Proving the ground-state spin of the complete graph on 7 sites as a hopping varies

The seven sites have one orbital each, and the 21 bonds are 1–2–…–7, 1–3, 1–4, 1–5, 1–6, 1–7, 2–4, 2–5, 2–6, 2–7, 3–5, 3–6, 3–7, 4–6, 4–7 and 5–7. The Hamiltonian is H = −Σ tᵢⱼhᵢⱼ + U Σ nᵢ↑nᵢ↓, where hᵢⱼ = Σσ (c†ᵢσ cⱼσ + h.c.) hops along a bond. The hopping tᵢⱼ is −2 on 2–3, 2–4, 2–5, 2–6 and 2–7, and −1 on the other bonds, with U = 6.

Let H(λ) be this Hamiltonian with the hopping on 1–2 multiplied by λ. E(S) is the finite model's lowest energy with six electrons and total spin S. Which spin is lowest at each point of 0.4 ≤ λ ≤ 2.4?

Lower bounds are rounded down, intervals where the spin is proved are rounded inwards, and those that contain a crossing outwards. Percentages come from the printed intervals.

Values on a grid prove nothing in between, but each E is a minimum of functions linear in λ, and so is concave. It therefore lies above the chord through any two lower bounds, between their points, and below the straight line ⟨H(λ)⟩ of any one trial state, whose slope is that state's hopping energy on the scaled bonds per unit λ. The lower bounds below come from verified Cholesky factorizations (the numbers of multiplets are 140 for S = 2 and seven for S = 3; 1 s in all), and the lines from the lowest state at each point, rounded upwards.

λ | E(2) ≥ | line above E(2) | E(3) ≥ | line above E(3) | other spins ≥
0.4 | −7.9431 | −8.3618 + 1.0469λ | −7.4903 | −7.3806 − 0.2738λ | −7.4524
0.78 | −7.5841 | −8.2098 + 0.8023λ | −7.5984 | −7.3681 − 0.295λ | −7.2700
1 | −7.4660 | −7.1995 − 0.2664λ | −7.6646 | −7.3572 − 0.3073λ | −7.3173
1.5 | −7.6145 | −7.1232 − 0.3274λ | −7.8253 | −7.3221 − 0.3353λ | −7.4601
2.35 | −8.1172 | −5.6701 − 1.0412λ | −8.1308 | −7.2293 − 0.3835λ | −7.9449
2.4 | −8.1701 | −5.5933 − 1.0736λ | −8.1501 | −7.2226 − 0.3864λ | −7.9922

The lines above E(3) from λ = 1.5 and 2.35 meet at λ ≈ 1.9253, at a height of −7.9677. The nearest rival chord, under E(2), is at −7.8660 there and clears both ends too, so S = 3 on that whole interval. Between λ = 2.4 and 2.35, the chord under E(3) minus the line −5.5933 − 1.0736λ above E(2) goes from 0.01984 to −0.01454, which gives S = 2 from 2.4 down to 2.3712. Between λ = 0.78 and 0.4, the chord under E(2) minus the line −7.3681 − 0.295λ above E(3) goes from 0.0141 to −0.4570, which gives S = 3 from 0.78 down to 0.7687. The points were chosen one at a time, each near the middle of a long stretch that was still open. Using every interval's chords and the lines from its two ends, they decide this much:

point added | proved | share of the range left open
0.4 and 2.4 | S = 2 on (0.4, 0.72) and (2.38, 2.4) | 83%
1.5 | S = 2 on (0.4, 0.73) and (2.38, 2.4); S = 3 on (1.17, 2.31) | 26%
1 | S = 2 on (0.4, 0.73) and (2.38, 2.4); S = 3 on (0.82, 2.31) | 8.0%
0.78 | S = 2 on (0.4, 0.766) and (2.373, 2.4); S = 3 on (0.769, 2.312) | 3.2%
2.35 | S = 2 on (0.4, 0.7667) and (2.3712, 2.4); S = 3 on (0.7687, 2.37) | 0.16%

The quintet and the septet cross somewhere in 0.7667 ≤ λ ≤ 0.7687. At λ = 0.78 their lines' slopes are 0.8023 and −0.295, so raising λ favours the septet. The septet and the quintet cross somewhere in 2.3700 ≤ λ ≤ 2.3712. At λ = 2.35 their lines' slopes are −0.3835 and −1.0412, so raising λ favours the quintet.